Lattice gas on a chain with the infinite-range repulsion 256(3/4)ʳ, altered at short range

Each site of an infinite chain holds at most one classical particle, and every pair at distance r costs V(r) = 256(3/4)ʳ, except that V(1) = 162. Bound the least energy per site, E₀, over all configurations of density θ = 4/9, 6/11, 4/7 or 3/5.

Bounds, including those on the terms of a sum, are rounded outwards (lower ones down, upper ones up). Gaps come from the printed bounds.

Number the particles along the chain. The distance from one to its k-th successor is an integer with mean k/θ. If a potential U is convex, Jensen's inequality says that it costs least when that distance takes only the two nearest integers. Summing over k gives Hubbard's lower bound.

Here V = 162, 144, 108, 81, 243/4, 729/16, … is not convex, as its second difference is −18 at r = 2. The greatest convex U below V differs from it in U(2) = 135.

Another bound treats distances below R exactly, by a linear program over the frequencies of R-site windows. The positive tail can be dropped, or kept as a convex potential by extending it linearly inwards. For R = 2 the extension is 180 at r = 1, which leaves −18 for the windows. Hubbard's bound on the convex part is then added to theirs.

At θ = 4/9, k = 1 to 4 cost at least (3U(2) + U(3))/4 = 128.25, (U(4) + U(5))/2 = 70.875, (U(6) + 3U(7))/4 ≥ 37.019 and U(9) ≥ 19.221 per particle. Each further 4 in k adds 9 to the distances, and all those terms add at least 21.278. The sum, times θ, gives E₀ ≥ 122.95. The most even pattern, 101010100 repeated, has E ≤ 125.96. Repeating 110011001001100100 does better, with E ≤ 124.24. So Hubbard's bound leaves a gap of 1.0% of that energy. The table gives the lower bounds from windows, with their gaps.

R | tail dropped | tail kept
2 | 0 (100%) | 117.95 (5.1%)
6 | 83.33 (33%) | 123.37 (0.70%)
8 | 100.31 (19%) | 123.72 (0.42%)
10 | 111.42 (10%) | 124.00 (0.19%)

So 124.00 ≤ E₀ ≤ 124.24.

At θ = 6/11, k = 1 to 6 cost at least (U(1) + 5U(2))/6 = 139.5, (U(3) + 2U(4))/3 = 90, (U(5) + U(6))/2 ≥ 53.156, (2U(7) + U(8))/3 ≥ 31.324, (5U(9) + U(10))/6 ≥ 18.420 and U(11) ≥ 10.812 per particle. Each further 6 in k adds 11 to the distances, and all those terms add at least 15.686. The sum, times θ, gives E₀ ≥ 195.76. The most even pattern, 11010101010 repeated, has E ≤ 199.86. Repeating 11011001100 does better, with E ≤ 197.83. So Hubbard's bound leaves a gap of 1.0%.

R | tail dropped | tail kept
2 | 14.72 (93%) | 191.67 (3.1%)
6 | 138.81 (30%) | 197.09 (0.37%)
8 | 163.79 (17%) | 197.38 (0.23%)
10 | 179.29 (9.4%) | 197.67 (0.081%)

So 197.67 ≤ E₀ ≤ 197.83.

At θ = 4/7, k = 1 to 4 cost at least (U(1) + 3U(2))/4 = 141.75, (U(3) + U(4))/2 = 94.5, (3U(5) + U(6))/4 ≥ 56.953 and U(7) ≥ 34.171 per particle. Each further 4 in k adds 7 to the distances, and all those terms add at least 52.626. The sum, times θ, gives E₀ ≥ 217.14. The most even pattern, 1101010 repeated, has E ≤ 221.01. Repeating 1101100 does better, with E ≤ 219.53. So Hubbard's bound leaves a gap of 1.1%.

R | tail dropped | tail kept
2 | 23.14 (89%) | 213.28 (2.8%)
6 | 154.92 (29%) | 218.70 (0.38%)
8 | 183.22 (17%) | 219.15 (0.17%)
10 | 199.14 (9.3%) | 219.38 (0.068%)

So 219.38 ≤ E₀ ≤ 219.53.

At θ = 3/5, k = 1 to 3 cost at least (U(1) + 2U(2))/3 = 144, (2U(3) + U(4))/3 = 99 and U(5) = 60.75 per particle. Each further 3 in k adds 5 to the distances, and all those terms add at least 99.486. The sum, times θ, gives E₀ ≥ 241.94. The most even pattern, 11010 repeated, has E ≤ 245.55. Repeating 11100 does better, with E ≤ 245.05. So Hubbard's bound leaves a gap of 1.3%.

R | tail dropped | tail kept
2 | 32.40 (87%) | 238.34 (2.7%)
6 | 174.82 (29%) | 243.74 (0.53%)
8 | 205.36 (16%) | 244.73 (0.13%)
10 | 221.92 (9.4%) | 244.73 (0.13%)

So 244.73 ≤ E₀ ≤ 245.05.

The linear programs took 0.8 s.